Two qubits with Heisenberg exchange, and two modes with transverse coupling

With Pauli matrices X, Y, Z and untruncated oscillators a and b, in units of a's quantum,
H = 0.5Z₁ + Z₂ + X₁X₂ + Y₁Y₂ + Z₁Z₂ + a†a + b†b + 0.4X₁(a + a†) + 0.5(X₁ + X₂)(b + b†).
Bound the ground energy E from below, by sums of squares and by constraints on the ground state's moments.

Bounds are rounded outwards (lower ones down, upper ones up). Gaps and percentages come from the printed numbers, unless stated otherwise.

H is real and commutes with Z₁Z₂(−1)^(a†a + b†b). A Ritz state with up to 6 quanta gives E ≤ −3.10415876, which is S ≈ 0.0426 below the uncoupled level at −3.0616. Dropping the squares A†A with A = 0.4X₁ + a and A†A with A = 0.5(X₁ + X₂) + b leaves −0.66 + 0.5Z₁ + Z₂ + 0.5X₁X₂ + Y₁Y₂ + Z₁Z₂, so E ≥ −3.2412, a gap of 3.2 S.

Any other squares A†A may be dropped too, if what remains acts on the qubits alone. Letting A combine a, a†, b, b† and qubit operators of the same symmetry gives −3.1060, closing 99% of that gap. Further terms in A, the best pair first, with the runners-up in brackets:
X₁X₂b and X₁X₂b†: −3.10477, 99.6% closed (in their place, the pair with Z₁Z₂b would reach about −3.10508 and that with Z₁a −3.10526).
Z₁Z₂a and Z₁Z₂a†: −3.104252, 99.9% closed (in their place, the pair with Y₁Y₂a would reach about −3.104268 and that with Z₁a −3.104364).

Pruned and rounded, such a certificate is H = R + Σ Qᵢⱼvᵢ†vⱼ, with Q positive semidefinite and given by its lower triangle:
v = (X₁, X₂, iY₂, X₁Z₂, iY₁Z₂, iZ₁Y₂, a, a†, b, b†),
Q = [0.741; 0.033, 0.47; 0.075, −0.361, 0.742; 0.139, −0.304, 0.693, 0.659; −0.352, 0.208, −0.162, −0.17, 0.282; 0.292, −0.148, 0.08, 0.09, −0.225, 0.185; 0.294, 0.047, −0.003, −0.003, −0.083, 0.07, 0.97; 0.106, −0.047, −0.003, 0.003, −0.083, 0.07, 0, 0.03; 0.494, 0.483, −0.05, 0.047, 0.001, 0.003, −0.004, 0, 0.995; 0.006, 0.017, −0.05, −0.047, 0.001, 0.003, 0, 0.004, 0, 0.005].
Expanding reproduces H's terms with oscillators, for example:
X₁a: 0.294 + 0.106 = 0.4
X₁b: 0.494 + 0.006 = 0.5
X₂b: 0.483 + 0.017 = 0.5
a†a: 0.97 + 0.03 = 1
b†b: 0.995 + 0.005 = 1
X₂a: 0.047 − 0.047 = 0
iY₂a: 0.003 − 0.003 = 0
iY₂b: 0.05 − 0.05 = 0
X₁Z₂a: −0.003 + 0.003 = 0
iY₁Z₂a: 0.083 − 0.083 = 0
What remains is R = −3.114 − 0.002X₁X₂, whose lowest eigenvalue gives E ≥ −3.116. This short version closes 91% of the first gap.

Allowing every A that is linear in the oscillators is the same as minimizing ⟨H⟩ over moments of degree 2 with all ⟨A†A⟩ ≥ 0, and gives −3.104171. An eigenstate also has ⟨[H, O]⟩ = 0, which that optimum violates. For example, with shares from unrounded bounds:
[H, X₁X₂a²] = −0.8X₂a − 2X₁X₂a² + 2iX₁Y₂a² + iY₁X₂a² has the mean 2.3e-4. Imposed alone, it closes under 1% of what is left.
[H, X₂a] = −0.4X₁X₂ − X₂a + 2iY₂a − 2i(Y₁Z₂a − Z₁Y₂a) has the mean −2.2e-4. Imposed alone, it closes under 1% of what is left.
[H, iZ₁Y₂a] = 0.4Y₁Y₂ − 2(X₁a − X₂a) + 2Z₁X₂a − iZ₁Y₂a + 0.8(Y₁Y₂a² + Y₁Y₂a†a) + Y₁Y₂ab + Y₁Y₂b†a − Z₁Z₂ab − Z₁Z₂b†a has the mean −2.2e-4. Imposed alone, it closes under 1% of what is left.
A ground state has ⟨O†[H, O]⟩ ≥ 0 as well, since O cannot lower its energy. The cases that limit the fourth moments are
O = a²: ⟨0.8X₁a†²a + 2a†²a²⟩ ≤ 0.
O = ab: ⟨0.5(X₁a†b†a + X₂a†b†a) + 0.4X₁a†b†b + 2a†b†ab⟩ ≤ 0.
O = b²: ⟨X₁b†²b + X₂b†²b + 2b†²b²⟩ ≤ 0.

In the table O runs over the products whose commutator fits the degree, and ⟨Oᵢ†[H, Oⱼ]⟩ is a positive matrix.
constraints | moments | lower bound | gap/S | time
degree 2: squares | 65 | −3.104171 | 2.9e-4 | 20 ms
and [H, O] | 65 | −3.1041616 | 6.7e-5 | 20 ms
and O†[H, O] | 65 | −3.1041613 | 6.0e-5 | 50 ms
degree 4: squares alone | 291 | −3.104171 | 2.9e-4 | 0.1 s
and O†[H, O] for O = a², ab, b² | 291 | −3.10415883 | 1.6e-6 | 0.1 s
and [H, O] | 291 | −3.10415880 | 9.4e-7 | 0.2 s
and O†[H, O] | 291 | −3.10415879* | 7.0e-7 | 0.5 s
*Proved, but the solver was too inaccurate to tell whether these constraints give more.
Squares of degree 4 alone gain nothing, as their quartic terms cannot cancel. The solver's residuals are bounded with the ground state's ‖aᵏψ‖ ≤ 0.4ᵏ and ‖bᵏψ‖ ≤ 1, which follow from taking those powers for O. Maximizing ⟨H⟩ under the last row's constraints gives E ≤ −3.1041587 with no trial state.

With ⟨H⟩ held below the Ritz bound, the sixth row encloses these moments of the equal mixture of ground states:
moment | first row's optimum (uncertified) | proved
⟨Z₁⟩ | 0.252 | [0.2518, 0.2519]
⟨Z₂⟩ | −0.268 | [−0.2679, −0.2678]
⟨X₁X₂⟩ | −0.960 | [−0.9597, −0.9596]
⟨Y₁Y₂⟩ | −0.948 | [−0.9478, −0.9477]
⟨Z₁Z₂⟩ | −0.978 | [−0.9777, −0.9776]
⟨X₁a⟩ | −0.100 | [−0.1004, −0.1003]
⟨X₁b⟩ | −0.015 | [−0.0151, −0.0150]
⟨X₂b⟩ | 0.005 | [0.0049, 0.0050]
⟨a²⟩ | 0.040 | [0.0401, 0.0402]